Weighted cluster bounds for the Hubbard model on the square lattice with diagonal bonds at n = 1

Spin-½ electrons move on an infinite two-dimensional lattice. The bond vectors, in the lattice basis, are of two types:
  α (sides): (1,0), (0,1), with t = 1
  β (diagonals): (1,1), (1,−1), with t = −0.5
Each site has eight bonds.

  H = −Σ_bonds t T_ij + Σ_sites U d_i,

with T_ij = Σ_σ (c†_iσ c_jσ + h.c.), n_i = n_i↑ + n_i↓ and d_i = n_i↑ n_i↓. Here U = 2. There is n = 1 electron per site, and e is the ground-state energy per site. How well do clusters of 2 to 8 sites, and stars, bound e from below?

Bounds are rounded outwards (lower ones down, upper ones up), and levels are rounded down unless marked “about”. Unless stated otherwise, gaps and percentages come from the printed numbers.

Single bonds. Sharing each site's terms equally among its bonds writes H as a sum of two-site operators h.
  α, 2 per cell: h = −T_12 + 0.25(d_1 + d_2). Its covalent and even ionic singlets form [[0, −2], [−2, 0.25]]. With N = 0 to 4 electrons the lowest levels are 0, −1, 0.125 − 0.125√257 ≥ −1.8790, −0.75 and 0.5.
  β, 2 per cell: h = 0.5 T_12 + 0.25(d_1 + d_2). Its covalent and even ionic singlets form [[0, 1], [1, 0.25]]. The levels are 0, −0.5, 0.125 − 0.125√65 ≥ −0.8828, −0.25 and 0.5.
The minima add, so e ≥ 2 × (−1.879) + 2 × (−0.8828) = −5.5236.

Stars. Give each site its own terms, with μ = 1, and half of each of its bonds. Its neighbours then enter through a single orbital 2, with hopping ½√(Σt²).
  Σt² = 4 × 1² + 4 × 0.5², so h = −√1.25 T_12 + 2 d_1 − n_1, with lowest levels 0, −0.5 − 0.5√6 ≥ −1.7248, −0.5 − 0.5√21 ≥ −2.7913, −0.5 − 0.5√6 ≥ −1.7248 and 0 for N = 0 to 4.
So e ≥ −2.7913 + 1 = −1.7913.

Upper bounds come from trial states. Uncorrelated sites, filled at random so as to minimize just the on-site terms, have energy 0. A Hartree–Fock state with no appreciable local spins and about equal densities on all sites gives e ≤ −1.2202. Separate strips holding 3/4 of the bonds, in matrix-product states of bond dimension 50, give e ≤ −1.0428. A gap is the distance from a lower bound to −1.2202, relative to the energy 1.2202 gained over the uncorrelated sites.

Anderson's clusters. Averaging a ground state over the lattice's symmetries keeps its energy and gives equivalent terms equal means. So if a cluster operator h has the same total coefficient, for each type of term, as one cell of H − μ Σ n_i, then e − μ = ⟨h⟩, which is at least the lowest level λ of h over all sectors of particle number and Sᶻ. Each bound has its own best μ, and a cluster's means refer to a mixture of the lowest states of h with the right density. The table gives the lower bound on e when each total is shared equally, and when the shares are optimized. Sites are named by position, so 10 is the site at (1,0).
row | sites | shape | bonds | largest sector | equal weights | optimized | gap | seconds
(a) | 00 01 10 | triangle | 2α 1β | 9 | −2.5814 | −2.5814 | 112% | <0.1
(b) | 00 01 10 11 | complete graph | 4α 2β | 36 | −1.6705 | −1.6705 | 37% | <0.1
(c) | 00 01 02 10 11 | five triangles | 5α 3β | 100 | −2.0037 | −1.6491 | 35% | 0.4
(d) | 00 01 02 10 11 12 | eight triangles | 7α 4β | 400 | −1.7492 | −1.6019 | 31% | 0.4
(e) | 01 02 10 11 12 20 21 | ten triangles | 8α 6β | 1225 | −1.8489 | −1.6014 | 31% | 1
(f) | 00 01 02 10 11 12 21 | ten triangles | 8α 6β | 1225 | −1.8738 | −1.5939 | 31% | 2
(g) | 00 01 02 10 11 12 20 21 | 13 triangles | 10α 7β | 4900 | −1.7839 | −1.5691 | 29% | 11
With equal weights (c), (d), (e), (f) and (g) each lose to some smaller cluster. Optimized, (c) with 5 sites beats every equal-weight row.

Number the sites as listed, from 1. Row (c) has bonds α 12 14 23 25 45, β 15 24 35. Its optimized weights, at μ = −0.58, round to
  h = −0.5 T_12 − 0.47 T_14 − 0.04 T_23 − 0.51 T_25 − 0.48 T_45 + 0.48 T_15 + 0.49 T_24 + 0.03 T_35 + 0.42 d_1 + 0.63 d_2 + 0.03 d_3 + 0.43 d_4 + 0.49 d_5 + 0.18 n_1 + 0.09 n_2 − 0.02 n_3 + 0.18 n_4 + 0.15 n_5.
With 0, 1, 2, … electrons the lowest levels are about 0.00, −0.41, −0.73, −1.02, −1.067, −1.068, −1.074, −1.02, −0.95, 1.05, 3.16. The proved minimum gives e ≥ −1.0740 − 0.58 = −1.6540. A separate certificate, not shown, has less rounded coefficients, and its own minimum over all particle numbers gives −1.6491.

Row (d) has bonds α 12 14 23 25 36 45 56, β 15 24 26 35. Its optimized weights, at μ = −0.6, round to
  h = −1.01(T_12 + T_23 + T_45 + T_56)/4 − 0.46(T_14 + T_36)/2 − 0.53 T_25 + (T_15 + T_24 + T_26 + T_35)/4 + 0.73(d_1 + d_3 + d_4 + d_6)/4 + 1.27(d_2 + d_5)/2 + 0.4(n_1 + n_3 + n_4 + n_6)/4 + 0.2(n_2 + n_5)/2.
The levels are about 0.00, −0.43, −0.68, −0.81, −0.94, −0.985, −1.004, −0.999, −0.997, −0.54, −0.04, 1.51, 3.20. The proved minimum gives e ≥ −1.0039 − 0.6 = −1.6039. A separate certificate with less rounded coefficients gives −1.6019.

Row (f) has bonds α 12 14 23 25 36 45 56 57, β 15 24 26 35 47 67. In its certificate, at μ = −0.67, h is the sum over rows of the coefficient times the average of the operators.
operators | equal share | mean at equal shares (uncertified) | optimized coefficient, rounded
T_ij on α bonds, total −2:
  T_12, T_23 | 1/4 | 1.13 | −0.49
  T_14, T_36 | 1/4 | 0.76 | −0.47
  T_25 | 1/8 | 0.50 | −0.51
  T_45, T_56 | 1/4 | 0.87 | −0.51
  T_57 | 1/8 | 1.22 | −0.02
T_ij on β bonds, total 1:
  T_15, T_35 | 1/3 | −0.36 | 0.49
  T_24, T_26 | 1/3 | −0.38 | 0.49
  T_47, T_67 | 1/3 | −0.73 | 0.02
d_i, total 2:
  d_1, d_3 | 2/7 | 0.14 | 0.37
  d_2 | 1/7 | 0.29 | 0.58
  d_4, d_6 | 2/7 | 0.18 | 0.4
  d_5 | 1/7 | 0.42 | 0.63
  d_7 | 1/7 | 0.16 | 0.02
n_i, total 0.67:
  n_1, n_3 | 2/7 | 0.88 | 0.22
  n_2 | 1/7 | 1.13 | 0.13
  n_4, n_6 | 2/7 | 0.95 | 0.21
  n_5 | 1/7 | 1.32 | 0.11
  n_7 | 1/7 | 0.89 | 0
The levels are about 0.00, −0.39, −0.62, −0.75, −0.87, −0.908, −0.925, −0.925, −0.925, −0.897, −0.86, −0.38, 0.14, 1.67, 3.34. The proved minimum gives e ≥ −0.9255 − 0.67 = −1.5955. A separate certificate with less rounded coefficients gives −1.5939. Equal weights let ⟨T_57⟩ exceed ⟨T_25⟩ by 0.72, and the optimum brings both to about 0.80.

Reweighting (f) gains 0.2799, or 43% of its gap at equal weights. By the unrounded bounds of separate runs, reweighting only T_ij gives 36% of that gain, only n_i gives 17% and only d_i gives 17%. Reweighting all but T_ij gives 18%, all but n_i gives 91% and all but d_i gives 89%.

The gap 0.3737 of (f) splits among the terms of H by the difference of their uncertified means:
term | coefficient per site | mean in the bound | in the best trial state | part of the gap
T_ij on α bonds | −2 | 0.802 | 0.775 | 0.054
T_ij on β bonds | 1 | −0.360 | −0.170 | 0.190
d_i | 2 | 0.185 | 0.250 | 0.130

Result: −1.5691 ≤ e ≤ −1.2202, a gap of 29%. The lower bound comes from row (g), by a separate certificate that is not shown.